Lehmann's bounds on four ¹Σ⁺ levels of BeH₂⁴⁺ (line with spacings R and 2R, R = 1.25 bohr)

Two electrons move in the continuum around fixed nuclei: Be, H(1) and H(2) lie on a line in that order, with spacings R and 2R, where R = 1.25. In atomic units Ĥ = h₁ + h₂ + 1/r₁₂, with h = −∇²/2 − 4/r_Be − 1/r_H(1) − 1/r_H(2). Energies omit the nuclear repulsion, 4/1.25 + 1/2.5 + 4/3.75 ≈ 4.667. The point group is C∞v, of whose rotations about the z axis only multiples of 45° are used to sort the states. In the sector ¹Σ⁺ (totally symmetric), the levels are E₀ ≤ E₁ ≤ …, with each multiplet counted once. Enclose the lowest few together.

Energy bounds are rounded outwards (lower ones and ρ down, upper ones up), and certified gaps are rounded up. Heights above E₀ and their percentages come from the printed bounds.

The states of h below −0.799 are counted by the eigenvalues above 1 of its Birman–Schwinger kernel. Expanding that in 1950 Sturmians, with a bound on the rest, shows that eigenvalue number 33 is at most 0.984, so there are only 32: 12×σ + 6×π + 3×δ + φ. Gaussian orbitals |i⟩ approximate those, and 3×π + 7×σ + δ more allow for correlation. Bounds on their residuals prove h ≥ Σ eᵢ|i⟩⟨i| − 0.799(1 − P), where P projects on all 47. These are the main ones used below, with their radius about the centre of charge, their mean inverse distance from each kind of centre (which shows where they sit) and their e:

orbital | √⟨r²⟩ | ⟨1/r_Be⟩ | ⟨1/r_H(1)⟩ | ⟨1/r_H(2)⟩ | e
1σ | 0.928 | 4.00 | 0.81 | 0.27 | −9.074
2σ | 0.992 | 1.03 | 1.51 | 0.36 | −3.612
3σ | 1.94 | 1.05 | 0.51 | 0.23 | −2.716
4σ | 2.4 | 0.49 | 0.62 | 0.82 | −2.111
5σ | 2.4 | 0.55 | 0.71 | 0.36 | −1.733
6σ | 2.9 | 0.48 | 0.52 | 0.77 | −1.513
7σ | 3.6 | 0.49 | 0.32 | 0.18 | −1.359

Without repulsion a configuration has its bare energy, the sum of its e. A state with an electron outside P is only known to lie above −9.074 − 0.799 = −9.873, a ceiling on every bound from these orbitals. Bazley's projection restores part of the repulsion: by Cauchy–Schwarz, 1/r₁₂ is at least the operator that is (Q r₁₂ Q)⁻¹ on a set Q of configurations and 0 elsewhere, so that replacement lowers every level.

Alone in Q, a configuration is lifted by 1/⟨r₁₂⟩, which is less than its true ⟨1/r₁₂⟩, while the others stay at their bare energies. The lowest few are:

sector | configuration | bare | ⟨r₁₂⟩ | bare + 1/⟨r₁₂⟩ | ⟨1/r₁₂⟩
¹Σ⁺ | (1σ)² | −9.074 − 9.074 = −18.148 | 0.5478 | −16.32 | 2.50
¹Σ⁺ | 1σ 2σ | −9.074 − 3.612 = −12.686 | 1.285 | −11.91 | 1.04
¹Σ⁺ | 1σ 3σ | −9.074 − 2.716 = −11.790 | 1.389 | −11.07 | 1.01
¹Σ⁺ | 1σ 4σ | −9.074 − 2.111 = −11.185 | 2.832 | −10.83 | 0.488
¹Σ⁺ | 1σ 5σ | −9.074 − 1.733 = −10.807 | 2.289 | −10.37 | 0.556
¹Σ⁺ | 1σ 6σ | −9.074 − 1.513 = −10.587 | 3.159 | −10.27 | 0.479
¹Σ⁺ | 1σ 7σ | −9.074 − 1.359 = −10.433 | 2.946 | −10.09 | 0.481

That projection supplies a ρ ≤ Eₙ. Take the lowest n Ritz functions ψ of K correlated Gaussians, with upper bounds λ and residuals r = (Ĥ − λ)ψ. If their matrix of (Ĥ − x)(Ĥ − ρ) has k negative eigenvalues, then at least k levels lie between x and ρ, so Eₙ₋ₖ > x. That is Lehmann's bound. Even with half its kinetic energy, h is certified to stay above −18.5. So with T the electrons' kinetic energy and any s > 0, Ĥ + c ≥ (T + s)/2 for c = 37 + s/2. Dividing the product by Ĥ + c gives a weighted bound, in which (ρ + c)μ takes the place of ‖r‖² when x is near λ, for a certified μ ≥ 2⟨r|(T + s)⁻¹|r⟩. For comparison, "one by one" estimates the gap from applying that to single functions from the top down, each taking as its ρ the better of the result for the level above and Bazley's bound on it.

¹Σ⁺ has 19·20/2 (σ⊗σ) + 9·10/2 (π⊗π) + 4·5/2 (δ⊗δ) + 1·2/2 (φ⊗φ) = 246 configurations. With Q made from the lowest orbitals:

orbitals | size of Q | E₀ ≥ | E₁ ≥ | E₂ ≥ | E₃ ≥ | E₄ ≥
1 | 1 | −16.323 | −12.686 | −11.790 | −11.185 | −10.807
2 | 3 | −16.299 | −11.889 | −11.790 | −11.185 | −10.807
4 | 4 | −16.294 | −11.887 | −11.790 | −11.185 | −10.807
5 | 7 | −16.261 | −11.885 | −11.185 | −11.037 | −10.807
8 | 13 | −16.255 | −11.867 | −11.036 | −10.810 | −10.807
12 | 25 | −16.248 | −11.848 | −11.033 | −10.797 | −10.433
18 | 47 | −16.237 | −11.845 | −11.008 | −10.794 | −10.325
32 | 106 | −16.230 | −11.839 | −11.000 | −10.792 | −10.315
40 | 152 | −16.189 | −11.810 | −10.978 | −10.783 | −10.304
47 | 246 | −15.953 | −11.765 | −10.919 | −10.772 | −10.294

Take n = 4, ρ = −10.294, s = 10 and c = 42. In brackets is each Ritz value's gap to its weighted lower bound, with both rounded outwards:

K | λ₀ | λ₁ | λ₂ | λ₃ | seconds
8 | −15.499 (19.785) | −11.359 (19.729) | −10.595 (12.163) | −10.441 (8.356) | 0.4
16 | −15.768 (3.859) | −11.613 (6.257) | −10.805 (5.456) | −10.669 (4.731) | 0.8
32 | −15.795 (0.125) | −11.717 (1.356) | −10.884 (1.509) | −10.733 (1.116) | 1.6
64 | −15.802 (0.021) | −11.735 (0.165) | −10.894 (0.324) | −10.758 (0.308) | 3.9
128 | −15.8040 (0.0022) | −11.738 (0.013) | −10.896 (0.024) | −10.761 (0.062) | 13
256 | −15.80418 (0.00026) | −11.7388 (0.0021) | −10.8961 (0.0033) | −10.7614 (0.0079) | 37

At K = 256, the certified gaps compare with the estimates from the matrix's diagonal alone:

level | ‖r‖²/(ρ − λ) | unweighted gap | μ(ρ + c)/(ρ − λ) | weighted gap | one by one
E₀ | 2.80/5.51018 ≈ 0.51 | 0.79 | 4.39×10⁻⁵·31.706/5.51018 ≈ 0.00025 | 0.00026 | 0.00033
E₁ | 1.81/1.4448 ≈ 1.3 | 4.6 | 8.92×10⁻⁵·31.706/1.4448 ≈ 0.0020 | 0.0021 | 0.0034
E₂ | 2.82/0.6021 ≈ 4.7 | 4.7 | 6.11×10⁻⁵·31.706/0.6021 ≈ 0.0032 | 0.0033 | 0.015
E₃ | 2.67/0.4674 ≈ 5.7 | 2.3 | 0.000115·31.706/0.4674 ≈ 0.0078 | 0.0079 | 0.0078

Unweighted, λ − ‖r‖²/(ρ − λ) is lower for the top function (about −16.46) than for the first (−16.31), and counting down from ρ gives the lowest bound to E₀.

level | leading configurations (uncertified) | best enclosure | height above E₀
E₀ | (1σ)² 98% | [−15.80444, −15.80418] | —
E₁ | 1σ 2σ 94% | [−11.7409, −11.7388] | [4.06328, 4.06564] (±0.029%)
E₂ | 1σ 3σ 90%, 1σ 7σ 5% | [−10.8994, −10.8961] | [4.90478, 4.90834] (±0.036%)
E₃ | 1σ 4σ 85%, 1σ 6σ 8% | [−10.7693, −10.7614] | [5.03488, 5.04304] (±0.081%)